BH₃⁷⁺ as a chain with a short middle bond: a lower bound from the local energy, built term by term

An electron moves around these fixed nuclei, with positions (x, y, z) in bohr:
  1: charge 5 at (0, 0, −0.023)
  2: charge 1 at (0, 0, 0.497)
  3: charge 1 at (0, 0, 0.897)
  4: charge 1 at (0, 0, 1.417)
E is the ground-state energy. In atomic units, without the constant repulsion between the nuclei, H = −∇²/2 + V, where V is the sum over the nuclei of −(charge)/(distance from the nucleus). Write Δ for ∇².
A variational calculation with many Gaussians gives E ≈ −16.267 (computed). The task is to prove a lower bound without a basis set.

Terms that are alike share a coefficient, and are written as sums:
  Σ is over all the nuclei
  Σ_A is over nucleus 1
  Σ_B is over nucleus 2
  Σ_C is over nucleus 3
  Σ_D is over nucleus 4
  Σ_K is over the pair (2, 3), 0.40 apart
  Σ_L is over the pair (1, 2), 0.52 apart
  Σ_M is over the pair (3, 4), 0.52 apart
Inside a sum, a is the electron's distance from the first nucleus and b from the second. So |∇a| = 1 and Δa = 2/a, and c = ∇a·∇b is the cosine of the angle between the directions to the two nuclei. Also r² = x² + y² + z².

The local energy of φ = exp(−S) is
  W = Hφ/φ = V + ΔS/2 − |∇S|²/2.
For any state ψ, integration by parts gives ⟨ψ|H − W|ψ⟩ = ∫|∇ψ − ψ∇φ/φ|²/2 ≥ 0, so E ≥ inf W (Barta's inequality). Here S must be finite inside the region. It may have cusps, but no kink across a surface, which would add a delta function to W. W is concave in the coefficients of S, so optimizing them is a convex problem with one constraint for each configuration, and only a few constraints are active. Adding a multiple of f to S changes W at the rate Δf/2 − ∇S·∇f. It can raise the best bound by at most its coefficient times the sum of these rates, weighted by the active constraints' Lagrange multipliers. Limits are for ε → 0⁺. Where W diverges, the constraint is that its leading coefficient is not negative, and the rates are those of that coefficient. The rates use the printed coefficients. Multipliers and optimized values are only computed. The multipliers add up to 1, apart from those where W diverges, and negligible ones are left out. “Proved” means that W ≥ the bound was verified for all configurations by interval arithmetic on boxes, with 1/r as a coordinate far away, and with each pole bounded through its coefficient. Proved bounds are rounded down, and the gaps and their percentages come from the bounds and E as printed.

Start with S = α Σ_A(a) + β Σ_B(a) + γ Σ_C(a) + δ Σ_D(a), a product of orbitals on all the nuclei. W's poles at the nuclei must not be negative, so α ≥ 5, β ≥ 1, γ ≥ 1 and δ ≥ 1. But far away all the ∇a are parallel, so |∇S|² tends to at least 64, and the best bound is only −32. S needs each cusp only near its own nucleus.

Each new term comes from a scan of simple ones, with additive constants sized from the variational calculation. Every candidate in turn is added, with all the coefficients roughly optimized, and one is picked by how close its bound comes to the computed E, with a penalty for a long formula. The other candidates shown are sampled afterwards, favouring those that gain, but leaving out any that beat it or nearly tie. Pairs of the candidates shown are tried too, though some may be skipped. A pair is kept only if it looks clearly better than those tried that include the term picked and have no tiny coefficient. The search also tries dropping a term that it added earlier, or changing any additive constant in it. These tries are reported only when they are adopted.

Round 1. About 340 candidates are tried for a term ηf, including these:
  f = ln(Σ_A(exp(−4a)) + 0.5 Σ_B(exp(−4a)) + Σ_C(exp(−4a)) + Σ_D(exp(−4a))).
  f = ln(0.2 + r²), Δf = 6/(0.2 + r²) − 4r²/(0.2 + r²)².
  f = ln(Σ_A(exp(−5a)) + Σ_B(exp(−5a)) + Σ_C(exp(−5a)) + 1.5 Σ_D(exp(−5a))).
  f = ln(10 Σ_A(exp(−2.5a)) + Σ_B(exp(−2.5a)) + Σ_C(exp(−2.5a)) + Σ_D(exp(−2.5a))).
  f = ln(0.03 Σ_A(exp(−2.5a)) + Σ_B(exp(−2.5a)) + Σ_C(exp(−2.5a)) + Σ_D(exp(−2.5a))).
With all the coefficients optimized again:
  f | best η | bound
  ln(Σ_A(exp(−4a)) + 0.5 Σ_B(exp(−4a)) + Σ_C(exp(−4a)) + Σ_D(exp(−4a))) | −0.40 | −16.69
  ln(0.2 + r²) | no gain (meaning under about 1% of what is left to gain)
  ln(Σ_A(exp(−5a)) + Σ_B(exp(−5a)) + Σ_C(exp(−5a)) + 1.5 Σ_D(exp(−5a))) | −0.28 | −16.79
  ln(10 Σ_A(exp(−2.5a)) + Σ_B(exp(−2.5a)) + Σ_C(exp(−2.5a)) + Σ_D(exp(−2.5a))) | −1.5 | −16.48
  ln(0.03 Σ_A(exp(−2.5a)) + Σ_B(exp(−2.5a)) + Σ_C(exp(−2.5a)) + Σ_D(exp(−2.5a))) | −2.2 | −20.30
Keep ln(10 Σ_A(exp(−2.5a)) + Σ_B(exp(−2.5a)) + Σ_C(exp(−2.5a)) + Σ_D(exp(−2.5a))), so that S = α Σ_A(a) + β Σ_B(a) + γ Σ_C(a) + δ Σ_D(a) + η ln(10 Σ_A(exp(−2.5a)) + Σ_B(exp(−2.5a)) + Σ_C(exp(−2.5a)) + Σ_D(exp(−2.5a))).
With η = −1.54, δ = 0.07, γ = −0.06, β = 0.1 and α = 1.35, E ≥ −16.49 is proved, which leaves a gap of 0.22 to the computed E.
At the optimum, the active constraints are:
  (1) (0.26, 0, 0.12), 0.30 from nucleus 1: multiplier 0.714
  (2) (0, 0, −0.13), 0.11 from nucleus 1: multiplier 0.28
  (3) (0, 0, 0.53), 0.033 from nucleus 2: multiplier 0.006

Round 2. About 340 candidates are tried for a term ζf, including these:
  f = Σ_B(1/(0.2 + a²)), Δf = Σ_B(8a²/(0.2 + a²)³ − 6/(0.2 + a²)²).
  f = Σ_K((a − b)²), Δf = Σ_K(12 − 4a/b − 4b/a − 4c).
  f = ln(Σ(a)), for which, with m for the sum, ∇m = Σ((1)∇a), Δm = Σ(2/a) and Δf = Δm/m − |∇m|²/m².
  f = Σ_K((a − b)²/(a + b)²), Δf = Σ_K(4(a − b)/(a(a + b)²) − 4(a − b)/(b(a + b)²) + 4(1 − c)/(a + b)² − 4(a − b)²/(a(a + b)³) − 4(a − b)²/(b(a + b)³) + 12(1 + c)(a − b)²/(a + b)⁴).
  f = Σ_L(a/(1 + b)), Δf = Σ_L(2/(a(1 + b)) − 2a/(b(1 + b)²) − 2c/(1 + b)² + 2a/(1 + b)³).
One more from the sample is left out, because its weighted sum of rates is unreliable.
With all the coefficients optimized again:
  f | rates at (1), (2), (3) | weighted sum | best ζ | bound
  Σ_B(1/(0.2 + a²)) | −0.52, 18, −67 | 4.3 | 0.028 | −16.404
  Σ_K((a − b)²) | 0.37, −0.50, −8.7 | 0.072 | 0.28 | −16.471
  ln(Σ(a)) | 0.56, −3.4, 20 | −0.43 | −0.33 | −16.339
  Σ_K((a − b)²/(a + b)²) | 0.44, 0.64, −170 | −0.53 | −0.060 | −16.466
  Σ_L(a/(1 + b)) | −1.14, 2.28, −16.3 | −0.27 | −0.56 | −16.318
Keep Σ_L(a/(1 + b)), so that S = α Σ_A(a) + β Σ_B(a) + γ Σ_C(a) + δ Σ_D(a) + η ln(10 Σ_A(exp(−2.5a)) + Σ_B(exp(−2.5a)) + Σ_C(exp(−2.5a)) + Σ_D(exp(−2.5a))) + ζ Σ_L(a/(1 + b)).
With ζ = −0.56, η = −1.15, δ = 0.14, γ = −0.087, β = 0.061 and α = 2.624, E ≥ −16.321 is proved, which leaves a gap of 0.054.
At the optimum, the active constraints are:
  (1) (0.17, 0, 0.07), 0.19 from nucleus 1: multiplier 0.57
  (2) (0, 0, −0.15), 0.13 from nucleus 1: multiplier 0.23
  (3) (0.82, 0, 0.23), 0.86 from nuclei 1 and 2: multiplier 0.18
  (4) (0, 0, 0.58), 0.083 from nucleus 2: multiplier 0.02
  (5) (ε, 0, 0.897), on nucleus 3: εW → γ − 0.946η − 1 (to three digits), multiplier 0.019

Round 3. About 330 candidates are tried for a term κf, including these:
  f = Σ_A(1/(0.2 + a²)), Δf = Σ_A(8a²/(0.2 + a²)³ − 6/(0.2 + a²)²).
  f = Σ_M(ln(0.2 + ab)), Δf = Σ_M(2a/(b(0.2 + ab)) + 2b/(a(0.2 + ab)) + 2c/(0.2 + ab) − a²/(0.2 + ab)² − b²/(0.2 + ab)² − 2abc/(0.2 + ab)²).
  f = ln(Σ(exp(−6a))), for which, with m for the sum, ∇m = Σ((−6 exp(−6a))∇a), Δm = Σ((36 − 12/a) exp(−6a)) and Δf = Δm/m − |∇m|²/m².
  f = Σ_C(a²/(0.3 + a)), Δf = Σ_C(6/(0.3 + a) − 6a/(0.3 + a)² + 2a²/(0.3 + a)³).
  f = ln(Σ_A(exp(−6a)) + 1.5 Σ_B(exp(−6a)) + Σ_C(exp(−6a)) + Σ_D(exp(−6a))).
  f = √(0.05 + r²), Δf = 3/√(0.05 + r²) − r²/((0.05 + r²)√(0.05 + r²)).
  f = Σ_C(a²/(1 + a)), Δf = Σ_C(6/(1 + a) − 6a/(1 + a)² + 2a²/(1 + a)³).
The rates are left out, because not all their weighted sums are reliable.
With all the coefficients optimized again:
  f | best κ | bound
  Σ_A(1/(0.2 + a²)) | −0.0021 | −16.3016
  Σ_M(ln(0.2 + ab)) | −0.057 | −16.3153
  ln(Σ(exp(−6a))) | 0.014 | −16.3022
  Σ_C(a²/(0.3 + a)) | −0.20 | −16.3173
  ln(Σ_A(exp(−6a)) + 1.5 Σ_B(exp(−6a)) + Σ_C(exp(−6a)) + Σ_D(exp(−6a))) | 0.0096 | −16.3033
  √(0.05 + r²) | 0.039 | −16.3056
  Σ_C(a²/(1 + a)) | 0.14 | −16.3176
Keep Σ_A(1/(0.2 + a²)), so that S = α Σ_A(a) + β Σ_B(a) + γ Σ_C(a) + δ Σ_D(a) + η ln(10 Σ_A(exp(−2.5a)) + Σ_B(exp(−2.5a)) + Σ_C(exp(−2.5a)) + Σ_D(exp(−2.5a))) + ζ Σ_L(a/(1 + b)) + κ Σ_A(1/(0.2 + a²)).
With κ = −0.002, ζ = −0.588, η = −1.13, δ = 0.13, γ = −0.066, β = 0.0512 and α = 2.6731, E ≥ −16.303 is proved, which leaves a gap of 0.036.
At the optimum, the active constraints are:
  (1) (0.276, 0, 0.055), 0.29 from nucleus 1: multiplier 0.66
  (2) (0, 0, −0.096), 0.073 from nucleus 1: multiplier 0.14
  (3) (0, 0, 0.14), 0.16 from nucleus 1: multiplier 0.1
  (4) (0, 0, 2.8), 1.4 from nucleus 4: multiplier 0.06
  (5) (0, 0, 0.57), 0.073 from nucleus 2: multiplier 0.02
  (6) (0, 0, −0.24), 0.22 from nucleus 1: multiplier 0.02

Round 4. About 330 candidates are tried for a term νf, including these:
  f = ln(Σ_A(exp(−6a)) + 0.7 Σ_B(exp(−6a)) + Σ_C(exp(−6a)) + Σ_D(exp(−6a))).
  f = Σ_D(1/(0.2 + a²)), Δf = Σ_D(8a²/(0.2 + a²)³ − 6/(0.2 + a²)²).
  f = ln(1.5 Σ_A(exp(−5a)) + Σ_B(exp(−5a)) + Σ_C(exp(−5a)) + Σ_D(exp(−5a))).
One more from the sample is left out, because its weighted sum of rates is unreliable.
With all the coefficients optimized again:
  f | rates at (1), (2), (3), (4), (5), (6) | weighted sum | best ν | bound
  ln(Σ_A(exp(−6a)) + 0.7 Σ_B(exp(−6a)) + Σ_C(exp(−6a)) + Σ_D(exp(−6a))) | 11, −48, −5.1, 29, −37, 5.0 | 1.1 | 0.018 | −16.286
  Σ_D(1/(0.2 + a²)) | 0.15, 2.7, −3.2, 3.6, −8.7, 2.1 | 0.24 | 0.049 | −16.299
  ln(1.5 Σ_A(exp(−5a)) + Σ_B(exp(−5a)) + Σ_C(exp(−5a)) + Σ_D(exp(−5a))) | 8.7, −39, −5.8, 24, −31, 4.5 | 0.61 | 0.026 | −16.283
Keep ln(1.5 Σ_A(exp(−5a)) + Σ_B(exp(−5a)) + Σ_C(exp(−5a)) + Σ_D(exp(−5a))), so that S = α Σ_A(a) + β Σ_B(a) + γ Σ_C(a) + δ Σ_D(a) + η ln(10 Σ_A(exp(−2.5a)) + Σ_B(exp(−2.5a)) + Σ_C(exp(−2.5a)) + Σ_D(exp(−2.5a))) + ζ Σ_L(a/(1 + b)) + κ Σ_A(1/(0.2 + a²)) + ν ln(1.5 Σ_A(exp(−5a)) + Σ_B(exp(−5a)) + Σ_C(exp(−5a)) + Σ_D(exp(−5a))).
With ν = 0.026, κ = −0.002, ζ = −0.598, η = −1.274, δ = 0.15, γ = −0.096, β = 0.0502 and α = 2.4567, E ≥ −16.2839 is proved, which leaves a gap of 0.017.

In all, S = 2.4567 Σ_A(a) + 0.0502 Σ_B(a) − 0.096 Σ_C(a) + 0.15 Σ_D(a) − 1.274 ln(10 Σ_A(exp(−2.5a)) + Σ_B(exp(−2.5a)) + Σ_C(exp(−2.5a)) + Σ_D(exp(−2.5a))) − 0.598 Σ_L(a/(1 + b)) − 0.002 Σ_A(1/(0.2 + a²)) + 0.026 ln(1.5 Σ_A(exp(−5a)) + Σ_B(exp(−5a)) + Σ_C(exp(−5a)) + Σ_D(exp(−5a)))
gives E ≥ −16.2839. The gap is 0.10% of the binding energy, −E.